Stretching zero-point energy of dichlorofluoro(fluoromethyl)silane

Consider the 7 bonds of dichlorofluoro(fluoromethyl)silane (SMILES FC[Si](F)(Cl)Cl), with the dihedral F–Si–C–F near 180°, leaving out all other motion: 1 is Si–Cl (2.050 Å, a = 1.51 Å⁻¹); 2 is C–Si (1.884 Å, a = 1.54 Å⁻¹); 3 is C–F (1.383 Å, a = 1.98 Å⁻¹); 4 is Si–F (1.618 Å, a = 1.79 Å⁻¹); 5 is Si–Cl (2.050 Å, a = 1.52 Å⁻¹); 6 is C–H (1.106 Å, a = 1.95 Å⁻¹); 7 is C–H (1.106 Å, a = 1.96 Å⁻¹). With Δrᵢ a bond's extension and aᵢ its Morse parameter, let xᵢ = aᵢΔrᵢ ∈ ℝ, pᵢ = −i∂/∂xᵢ and yᵢ = 1 − exp(−xᵢ). Wilson's kinetic matrix and B3LYP/def2-SVP force constants, rounded and without couplings under 0.4%, give symmetric matrices g and f. In cm⁻¹, H = p·gp + y·fy, with

p·gp = 2.47p₁² + 4.76p₂² + 8.99p₃² + 4.77p₄² + 2.51p₅² + 68.9p₆² + 69.7p₇² − (p₁p₂ + p₁p₄ + p₂p₅ + p₄p₅) − 0.95(p₁p₅ + p₂p₄) − 3p₂p₃ − 2.8p₂p₆ − 2.9p₂p₇ − 3.6p₃p₆ − 3.7p₃p₇ − 3.3p₆p₇,
y·fy = 34500y₁² + 30400y₂² + 37500y₃² + 43600y₄² + 33900y₅² + 34100y₆² + 33700y₇² + 590y₁y₂ + 1200(y₁y₃ + y₃y₅) + 2400y₁y₄ + 2900y₁y₅ + 4700y₂y₃ + 780y₂y₄ + 600y₂y₅ + 690y₂y₆ + 680y₂y₇ + 970y₃y₄ + 2800(y₃y₆ + y₃y₇) + 2300y₄y₅ + 430y₆y₇.

Bound its lowest eigenvalue E. All claims are about this model, not about experiment.

Bounds, including any figure marked "at least", are rounded outwards (lower ones down, upper ones up); within lower bounds, ε and d·η/2 are rounded up, and the bonds' energies down. The percentages below come from the printed numbers.

Uncoupled, each bond would be a Morse oscillator with energy √(gᵢᵢfᵢᵢ) − gᵢᵢ/4, in all 291.299 + 379.210 + 578.377 + 454.847 + 291.073 + 1515.580 + 1515.184 = 5025.570. Since |2gᵢⱼpᵢpⱼ| ≤ ε(gᵢᵢpᵢ² + gⱼⱼpⱼ²) for ε = |gᵢⱼ|/√(gᵢᵢgⱼⱼ), and likewise for f, paying for the cross terms leaves the shares (0.517, 0.221, 0.623, 0.609, 0.519, 0.825, 0.822) of the gᵢᵢ and (0.899, 0.877, 0.804, 0.916, 0.9, 0.942, 0.942) of the fᵢᵢ. So E ≥ 198.69 + 167.2 + 409.52 + 339.88 + 199.03 + 1337.05 + 1334.3 = 3985.67, and with one quantum in bond 2 the next level is at least 4318.51.

Completing a square with any vector field F(x) gives p·gp ≥ div F − F·g⁻¹F. Take F = N(y − η) for a matrix N with diagonal d, so that div F = Σdᵢ(1 − yᵢ), and put η = f⁻¹d/2. What remains is a quadratic form, and

E ≥ tr N − d·η/2 whenever f − Nᵀg⁻¹N ⪰ 0.

For N = diag(206.5, 207.4, 485.1, 372.4, 206.7, 1451.3, 1449) that matrix has the pivots 15100, 19300, 8940, 10200, 10300, 2030, 0.185, and E ≥ 4378.4 − 33.20. The choice N = √(gf) makes the matrix vanish. Its trace is half the sum of the harmonic frequencies 484.4, 623.2, 743.2, 920.6, 1160.4, 3034.2, 3091.8, which before their rounding is at least 5028.919. It has d = (286.21, 368.40, 572.34, 452.92, 286.05, 1531.62, 1531.39) and η = (0.00368, 0.00500, 0.00548, 0.00489, 0.00375, 0.0220, 0.0223), whose unrounded values give d·η/2 ≤ 38.617.

From above, take the product of exp(−bᵢ(1 − mᵢ)xᵢ + bᵢyᵢ), with b = (118.2, 79.92, 64.59, 95.61, 116.2, 22.25, 21.99) and means ⟨y⟩ = m = (0.00376, 0.00519, 0.00558, 0.00492, 0.00383, 0.0221, 0.0223). Its energy is 2494.38 (kinetic) + 2493.99 (variances) + 38.89 (m·fm). Ritz's method multiplies it by polynomials in y. Each distance below is to the best opposite bound, 4990.302 or 4990.397, relative to the anharmonic correction 38.617.

method | bound | distance | time
N diagonal | ≥ 4345.20 | 1670% | 30 ms
N on bonds that meet (31 entries) | ≥ 4989.1 | 3.4% | 30 ms
N full (49 entries) | ≥ 4990.302 | 0.25% | 20 ms
degree 0 (1 function) | ≤ 5027.3 | 96% | 50 ms
degree 2 (36 functions) | ≤ 4992.2 | 4.9% | 60 ms
degree 4 (330 functions) | ≤ 4990.49 | 0.49% | 90 ms
degree 6 (1716 functions) | ≤ 4990.401 | 0.26% | 200 ms
degree 8 (6435 functions) | ≤ 4990.397 | 0.25% | 600 ms

Temple's inequality cannot start, since 4318.51 is 672 below the trial energy. So 4990.302 ≤ E ≤ 4990.397 for dichlorofluoro(fluoromethyl)silane, and the uncoupled value is too high by at least 35.

Forcing some entries of N to zero, and maximizing its trace again, shows what the 5 kinds of pair with the largest |NᵢⱼNⱼᵢ| are worth; the loss is the fall in the lower bound. Couplings are relative to the geometric mean of the diagonal, and the correlation of the y's is the Ritz state's.

pairs | bonds | in g | in f | correlation | loss
(2,3) | C–Si, C–F | −0.229 | 0.070 | −0.150 | 80
(1,2) | Si–Cl, C–Si | −0.146 | 0.009 | −0.084 | 48
(2,5) | C–Si, Si–Cl | −0.145 | 0.009 | −0.083 | 48
(1,5) | Si–Cl, Si–Cl | −0.191 | 0.042 | −0.126 | 49
(4,5) | Si–F, Si–Cl | −0.145 | 0.030 | −0.089 | 45

For other masses, recalculate the full N, and the Ritz value at degree 8 with b and m adapted to the new g. A deuteron on bond 6 makes g₆₆ = 37.12 and 4587.96 ≤ E ≤ 4588.07. A deuteron on bond 7 makes g₇₇ = 37.6 and 4588.72 ≤ E ≤ 4588.83. In this model deuterium therefore prefers bond 6 (C–H), by at least 0.65 cm⁻¹.

Gaps and ratios use the printed bounds unless stated. Intermediate decimals and uncertified values are each rounded from full precision. The final lower bound is that of the full N, kept to eight decimals.